Quantum bond vibrations in a C₁₃H₇⁻ skeleton with three five-membered rings and one six-membered ring

In a Su–Schrieffer–Heeger model without Coulomb terms, 14 π electrons in all, each of spin ½, move on 13 carbon atoms, bonded along 1–2–3–4–5–6–7–8–1, 2–13–12–4, 3–7, 5–9–10–11–12. The one-electron matrix h has −t on each of the 16 bonds, and each t is the coordinate of its own untruncated oscillator, with the potential (t − 1)²/κ and the quantum ω. In units of an unstrained bond's hopping, κ = 0.8 and ω = 0.1. Enclose the ground energy E, counted from the free oscillators' zero-point energy.

Bounds are rounded outwards (lower ones down, upper ones up), and both terms of a bond's energy are rounded so as to lower it. The tables' gaps come from the printed numbers.

At t = 1, det(x + h) = (x⁵ + x⁴ − 4x³ − 3x² + 3x + 1)(x⁸ − x⁷ − 11x⁶ + 10x⁵ + 35x⁴ − 32x³ − 27x² + 29x − 6). The occupied Hückel levels are −2.602, −1.878, −1.683, −1.203, −0.831, −0.519, −0.344, which before rounding give −18.121. A Lewis structure that doubles 2–13, 3–4, 5–6, 7–8, 9–10, 11–12, at t = 1.8, gives E ≤ −6·2.8 = −16.8.

At any geometry the electrons' energy is at least −tr|X| + μ, with X = h − μ, and tr|X| ≤ tr(A + XA⁻¹X)/2 for every matrix A > 0. That is quadratic in the t's, so H lies above a set of softened harmonic oscillators. For μ = 0 and a diagonal A, each atom adds −A/2. A bond gains −ct², with c the mean of 1/A on its two atoms, and its ground energy is −c/(1 − κc) + (ω/2)(√(1 − κc) − 1).
A = 2.4, as in McClelland's bound, gives E ≥ −13·1.2 − 16(0.625 + 0.0092) = −25.7472. Better, take A = 2.2 on the seven atoms with two bonds and 2.6 on the six atoms with three bonds:
three bonds of type 2–2: c = 5/11, 1 − κc = 7/11, energy −0.7143 − 0.0102
eight bonds of type 2–3: c = 60/143, 1 − κc = 95/143, energy −0.6316 − 0.0093
five bonds of type 3–3: c = 5/13, 1 − κc = 9/13, energy −0.5556 − 0.0084
So E ≥ −(7·2.2 + 6·2.6)/2 − 3·0.7245 − 8·0.6409 − 5·0.564 = −25.6207.

From above, relaxing the bonds to t = 1 + κp, with p the bond order, moves the levels to −3.73, −2.75, −2.45, −1.83, −1.18, −0.76, −0.66, at an elastic cost of 4.328. From the unrounded levels, that determinant gives E ≤ −22.403, and mixing in states with one phonon and one electron–hole pair gives E ≤ −22.462 (20 ms). The unrounded levels' HOMO–LUMO gap goes from 0.629 to 1.250. The tables give upper minus lower bound relative to the upper bound's gain over Hückel, here 4.341. The choice A = |X|, with μ at the Fermi level, makes the inequality exact at one geometry. At the relaxed one its diagonal is 1.93, 2.24, 2.12, 2.17, 2.28, 1.80, 2.24, 1.93, 1.93, 2.03, 1.93, 2.28, 1.80. The first two rows are worked above, and each later bound is a separate certificate with a full matrix A.
A | E ≥ | gap
a number | −25.7472 | 76%
by number of bonds | −25.6207 | 73%
|X| with every t ≈ 1.45 | −25.356 | 67%
|X| at the relaxed geometry | −22.676 | 4.9%
optimized (30 ms) | −22.662 | 4.6%

At the relaxed geometry the comparison potential touches the true one and is convex, so for classical nuclei that geometry is the global minimum (to 10⁻⁶ in energy). The optimized A leaves frequencies of 0.52, 0.54, 0.58, 0.59, 0.62, 0.63, 0.65, 0.66, 0.70, 0.72, 0.76, 0.77, 0.78, 0.81, 0.81, 0.84 times ω. Against the determinant it loses 0.259, 2.3% of that in the potential's minimum and 97.7% in zero-point energy, while the phonon admixture gains 0.059. Uncertified:
bonds | Hückel p | relaxed t | mean t in the lower bound
1–2, 7–8 | 0.43 | 1.27 | 1.29
1–8 | 0.81 | 1.70 | 1.68
2–3, 3–7 | 0.50 | 1.39 | 1.39
2–13, 6–7 | 0.66 | 1.57 | 1.55
3–4 | 0.52 | 1.43 | 1.43
4–5, 4–12 | 0.50 | 1.40 | 1.39
5–6, 12–13 | 0.52 | 1.39 | 1.39
5–9, 11–12 | 0.59 | 1.49 | 1.48
9–10, 10–11 | 0.67 | 1.53 | 1.53

one change | range of relaxed t | E ≥, relaxed A | E ≥, optimized A | E ≤ | gap
ω = 0.03 | as above | −22.486 | −22.483 | −22.421 | 1.4%
ω = 0.3 | as above | −23.219 | −23.147 | −22.563 | 13%
ω = 0.5 | as above | −23.762 | −23.601 | −22.650 | 21%
ω = 1 | as above | −25.119 | −24.640 | −22.824 | 39%
κ = 0.1 | 1.04 to 1.08 | −18.695 | −18.694 | −18.661 | 6.1%
κ = 0.2 | 1.08 to 1.17 | −19.266 | −19.264 | −19.202 | 5.7%
κ = 0.3 | 1.12 to 1.25 | −19.836 | −19.833 | −19.744 | 5.5%
κ = 1.2 | 1.36 to 2.08 | −24.948 | −24.925 | −24.652 | 4.2%
κ = 1.5 | 1.42 to 2.38 | unstable | −26.627 | −26.304 | 3.9%